Four spin-polarized electrons on Haldane's sphere at 2l = 12 with V₁ and V₃ repulsion

N = 4 spin-polarized electrons share the 13 orbitals of one Landau level on a sphere, a finite shell with l = 6. That is the value 2l = (7/2) N − 2 of Jain's ν = 2/7 state. With n_m the number of pairs of angular momentum 2l − m (m odd), and Haldane's pseudopotentials V_m as coefficients,
H = n₁ + 0.5 n₃.
Bound the ground-state energy E.

Bounds are rounded outwards (lower ones down, upper ones up), and the certificate's constant down. Gaps come from the printed numbers.

The 6 numbers n_m ≥ 0 sum to 6. Spread evenly over the pair states they give 2.500, the mean energy of all 715 states. The occupations 1000000011100 of the L_z orbitals give E ≤ 1.330. An unrestricted determinant (80 ms) gives E ≤ 1.075. The best vector in 43 occupation states (20 ms) gives E ≤ 0.595. Gaps to the best upper bound are given as shares of the 1.905 gained below that mean.

Minimizing ⟨H⟩ over mean n_m, under conditions that every state obeys, bounds E from below. The rank-k density multipole has the square G_k = 4 + 2 Σ R_k(m) n_m ≥ 0, where the 6j symbol in R_k(m) = 13(−1)^m{6 6 12−m; 6 6 k} makes it a polynomial in x = (12 − m)(13 − m)/84 − 1: R₁ = x, R₂ = (84 x² + x − 28)/55.
The G_k with k ≤ 1 leave the bound at the trivial 0.
With G₁ and G₂ alone, the minimum 0.034 has n₁ ≈ 0.0340, n₅ ≈ 5.92 and n₁₁ ≈ 0.0479, where R₂ ≈ 0, −0.345, 0.929 and G₁ = G₂ = 0. Dually, with rounded multipliers, every V_m ≥ 0.4704 + 0.9267 R₁ + 0.4676 R₂, and Σ R_k n_m ≥ −2, so E ≥ 6·0.4704 − 2·1.3943 ≥ 0.033.
With G₁, …, G₅ alone, the minimum 0.092 has n₃ ≈ 0.186, n₅ ≈ 5.57 and n₇ ≈ 0.243, where R₅ ≈ 0.263, −0.377, 0.211 and G₁ = G₅ = 0. Dually, again with rounded multipliers, every V_m ≥ 0.3586 + 0.6746 R₁ + 0.3548 R₅, so E ≥ 6·0.3586 − 2·1.0294 ≥ 0.092.
With G₁, …, G₁₀ alone, the minimum 0.145 has n₁ ≈ 0.135, n₃ ≈ 0.0203, n₅ ≈ 5.42 and n₇ ≈ 0.422, where R₉ ≈ −0.006, −0.139, −0.389, 0.263 and G₁ = G₅ = G₉ = 0.
Each row gives the bound, and the multipole that its minimum violates most, both from unrounded n_m.
conditions | E ≥ | gap | worst multipole | time
G_k, k ≤ 1 | 0.000 | 31% | G₉ = −0.66 | <1 ms
G_k, k ≤ 2 | 0.034 | 29% | G₉ = −0.59 | <1 ms
G_k, k ≤ 3 | 0.034 | 29% | G₉ = −0.59 | <1 ms
G_k, k ≤ 4 | 0.034 | 29% | G₉ = −0.59 | <1 ms
G_k, k ≤ 5 | 0.092 | 26% | G₉ = −0.25 | <1 ms
G_k, k ≤ 6 | 0.092 | 26% | G₉ = −0.25 | <1 ms
G_k, k ≤ 8 | 0.092 | 26% | G₉ = −0.25 | <1 ms
G_k, k ≤ 10 | 0.145 | 24% | all ≥ 0 | 1 ms

A rounded certificate for the full linear program subtracts
0.465 G₁ + 0.016 G₅ + 0.207 G₉
from H, leaving the constant −2.7520 and pair energies ≥ 0.4823. So E ≥ 6·0.4823 − 2.7520 ≥ 0.141. The best trial state's excess of 0.454 over that sits, by unrounded values, in G₉ (67%), n₉ (21%), G₅ (9%) and n₁₁ (3%). The unrounded certificate, which isn't printed, proves the stronger 0.145.

For cubic O, O†O + OO† has no three-body part, so it constrains the n_m too. Its positivity for O = a†a†a† (T1: 13 blocks up to 2×2, 30 ms) leaves the bound as it is. Adding O = a†a†a (T2: 17 blocks up to 6×6, 60 ms) gives 0.533 (gap 3.3%). In all, 0.533 ≤ E ≤ 0.595, with the lower bound from the run with T2, whose own certificate isn't printed.

The mean n_m at each optimum, and the structure factor from all the unrounded n_m (uncertified):
m | x | spread evenly | linear program | + T1, T2 | best trial
1 | 0.57 | 1.77 | 0.14 | 0.23 | 0.0002
3 | 0.07 | 1.46 | 0.02 | 0.61 | 1.19
5 | −0.33 | 1.15 | 5.42 | 3.91 | 3.47
7 | −0.64 | 0.85 | 0.42 | 0.95 | 1.05
9 | −0.86 | 0.54 | 0 | 0.30 | 0.25
11 | −0.98 | 0.23 | 0 | 0.00 | 0.04
G_k/4 for k = 1, …, 12, linear program: 0, 0.08, 2.15, 1.05, 0, 1.23, 1.84, 0.83, 0, 0.18, 0.69, 0.95.
+ T1, T2: 0.00, 0.32, 1.82, 0.96, 0.45, 1.09, 1.42, 0.81, 0.30, 0.35, 0.60, 0.88.
Best trial: 0.00, 0.25, 1.75, 1.10, 0.64, 1.08, 1.21, 0.76, 0.36, 0.37, 0.61, 0.87.

With the same H and other fluxes:
2l | E ≥ | E ≤
10 | 1.202 | 1.384
11 | 0.864 | 1.051
12 | 0.533 | 0.595
13 | 0.268 | 0.461
The cusp E(11) + E(13) − 2E(12) lies between −0.058 and 0.446, which leaves its sign open.